A moment bootstrap for the ionic Hubbard model on the honeycomb bilayer at n = 3/2

Spin-½ electrons move on an infinite two-dimensional lattice with sites A, B, C and D in each cell. Each cell's bonds, with the far end's cell offset in brackets, are of two types:
  α: A–B, C–D, B–A(1,0), D–C(1,0), B–A(0,1), D–C(0,1), with t = 1
  β (between the layers): A–C, B–D, with t = 2
Each site has four bonds.

  H = −Σ_bonds t T_ij + Σ_sites [U d_i + ε n_i],

with T_ij = Σ_σ (c†_iσ c_jσ + h.c.), n_i = n_i↑ + n_i↓ and d_i = n_i↑ n_i↓. Here U = 6; ε = −2 on A and D; ε = 2 on B and C. There are n = 3/2 electrons per site, or 6 per cell, and e is the ground-state energy per site. Which families of operators raise the lower bound on e most?

Bounds on e are rounded outwards (lower ones down, upper ones up). Gaps and percentages come from the rounded bounds.

For any operators O_a, the matrix ⟨O_a† O_b⟩ is positive semidefinite. The expectation values (moments) of a ground state averaged over the symmetries of H obey this. So the least energy of all symmetric moments that do, and that have the given density, is a lower bound, which a sum of squares certifies. Sites are named by position, so B10 is site B of cell (1,0). The equations of motion
  [c↑(A11), H] = −[c↑(B01) + c↑(B10) + c↑(B11)] − 2 [c↑(A11) + c↑(C11)] + 6 n↓(A11) c↑(A11),
  [c↑(B00), H] = −[c↑(A00) + c↑(A01) + c↑(A10)] + 2 c↑(B00) + 6 n↓(B00) c↑(B00) − 2 c↑(D00)
suggest which O to try.

Positive density matrices on single bonds, kept throughout, give e ≥ 0.3074. At that optimum the amplitudes g = ⟨c†_i↑ c_j↑⟩ around site A have Σg² = 4 × 0.23213² ≈ 0.216, above Pauli's limit ⟨n↑⟩(1 − ⟨n↑⟩) = 0.843 × 0.157 ≈ 0.132. Operators are taken from windows: those of radius 0 to 3, counted in bonds, around the sites A00 B00 hold 2, 8, 20 and 38 sites. Taking as O every c_i and c†_i in the largest window gives 0.9338. That optimum has Σg² = 3 × 0.118² + 0.217² ≈ 0.089. The site is empty, spin up, spin down or doubly occupied with probabilities 0, 0.127, 0.127 and 0.746, for which Cauchy–Schwarz allows 0.127(√0 + √0.746)² ≈ 0.095. Adding b_iσ = (2n_i,−σ − 1)c_iσ gives 1.1261. With windows of radius 0, 1, 2 and 3 this bound is 0.3074, 1.0372, 1.1184 and 1.1261.

Upper bounds come from trial states. Uncorrelated sites, filled at random so as to minimize just the on-site terms, have energy 2. A Hartree–Fock state (local spins up to 0.35, hardly any net spin) gives e ≤ 1.2731. Separate strips holding 7/8 of the bonds, in matrix-product states of bond dimension 120, give e ≤ 1.2676. A gap is the distance from a lower bound to 1.2676, relative to the energy 2 − 1.2676 = 0.7324 gained over the uncorrelated sites.

Each round now tries every remaining family and keeps the best. One-site operators fill the window of radius 2, and the others that of radius 1, which has 8 bonds. Here a pair i, j is a bond; a triple i, j, k is any three connected sites; l is two bonds from i; ñ_i = n_i − 1; S is the spin. Adjoints and all spin components are included. The 4-site ρ is the density matrix of the sites A00 B00 C00 D00. A ground state also has ⟨[H, O]⟩ = 0, which is tried for number-conserving O of low degree whose equation needs no new moments. Trials above a size limit were skipped. Each entry is the rise of the rounded lower bound, in percent of the distance 0.1415 from 1.1261 to the upper bound, and 0 stands for anything under 0.05.
family | new moments at first | round 1 | round 2 | round 3 | round 4 | round 5
{n_i, n_i², S_i, c†_i c_j} | 217 | 0.2 | 0 | 0.1 | 0.1 | kept
{c_i c_i, c_i c_j} | 71 | 0 | 0 | 0 | 0 | 0
ñ_i c_j | 232 | 12.4 | 3.8 | 2.0 | kept | kept
S_i c_j | 256 | 18.2 | kept | kept | kept | kept
c†_i c_j c_j | 232 | 9.1 | 2.0 | 1.0 | not tried | not tried
S_i S_j | 26 | 0 | 0 | 0 | 0 | 0.1
{c†_i b_j, b†_i b_j} | 270 | 0.8 | 0 | 0 | 0 | not tried
c_i c_j c_k | 276 | 0 | 0 | 0 | 0 | not tried
c†_i c_l | 104 | 0 | 0 | 0 | 0 | not tried
S_i c_l | 480 | 5.2 | 9.5 | kept | kept | kept
4-site ρ | 482 | 3.2 | 1.3 | 0.9 | not tried | not tried
⟨[H, O]⟩ = 0 | 0 | 1.8 | 0.6 | 0.1 | 0.1 | 0.2
Most of what ñ_i c_j offered in round 1 is also supplied by S_i c_j. Most of what c†_i c_j c_j offered in round 1 is also supplied by S_i c_j.

In the ladder each row adds to those above it. The last columns are some uncertified means at one optimum. Sums and limits use their unrounded values.
added | moments | largest matrix | seconds for this solve alone | lower bound | gap | d_i on A and D | d_i on B and C | T_ij on α | T_ij on β | S_i·S_j on α | Σg² | its Cauchy–Schwarz limit
bonds only | 24 | 4 | <0.1 | 0.3074 | 131% | 0.686 | 0.314 | 0.929 | 0.929 | 0.000 | 0.216 | 0.108
c_i | 62 | 38 | <0.1 | 0.9338 | 46% | 0.746 | 0.254 | 0.471 | 0.868 | −0.030 | 0.089 | 0.095
b_i | 158 | 76 | 0.3 | 1.1261 | 19% | 0.742 | 0.282 | 0.433 | 0.817 | −0.132 | 0.077 | 0.106
S_i c_j | 414 | 92 | 0.6 | 1.1519 | 16% | 0.753 | 0.280 | 0.443 | 0.792 | −0.029 | 0.076 | 0.109
S_i c_l | 997 | 116 | 2 | 1.1653 | 14% | 0.749 | 0.287 | 0.437 | 0.803 | −0.027 | 0.076 | 0.110
ñ_i c_j | 1347 | 132 | 4 | 1.1681 | 14% | 0.750 | 0.287 | 0.436 | 0.803 | −0.026 | 0.076 | 0.110
{n_i, n_i², S_i, c†_i c_j} | 1515 | 132 | 5 | 1.1683 | 14% | 0.750 | 0.287 | 0.435 | 0.804 | −0.026 | 0.076 | 0.110
⟨[H, O]⟩ = 0 | 1515 | 132 | 5 | 1.1686 | 14% | 0.751 | 0.286 | 0.435 | 0.803 | −0.026 | 0.076 | 0.110
A spin with four neighbours has Σ_j S_i·S_j ≥ −1.5. In the row 'b_i', site A holds a spin with probability 0.256, which allows −0.384, yet the sum is −0.454. The later rows respect this to 0.01 at that site.

From the bound 1.1686 after round 5, leaving out c_i costs 0.1473; b_i costs 0.0677; S_i c_j costs 0.0141; S_i c_l costs 0.0107; ñ_i c_j costs 0.0027; {n_i, n_i², S_i, c†_i c_j} costs 0.0003; ⟨[H, O]⟩ = 0 costs 0.0003.

The gap 0.0990 of the best bound splits among the terms of H by the difference of their uncertified means:
term | coefficient per site | mean in the bound | in the best trial state | part of the gap
d_i on A and D | 3 | 0.7507 | 0.7692 | 0.056
n_i on A and D | −1 | 1.7434 | 1.7621 | −0.019
d_i on B and C | 3 | 0.2862 | 0.2666 | −0.059
n_i on B and C | 1 | 1.2566 | 1.2379 | −0.019
T_ij on α bonds | −1.5 | 0.4349 | 0.3545 | 0.121
T_ij on β bonds | −1 | 0.8032 | 0.7840 | 0.019

Result: 1.1686 ≤ e ≤ 1.2676, a gap of 14%.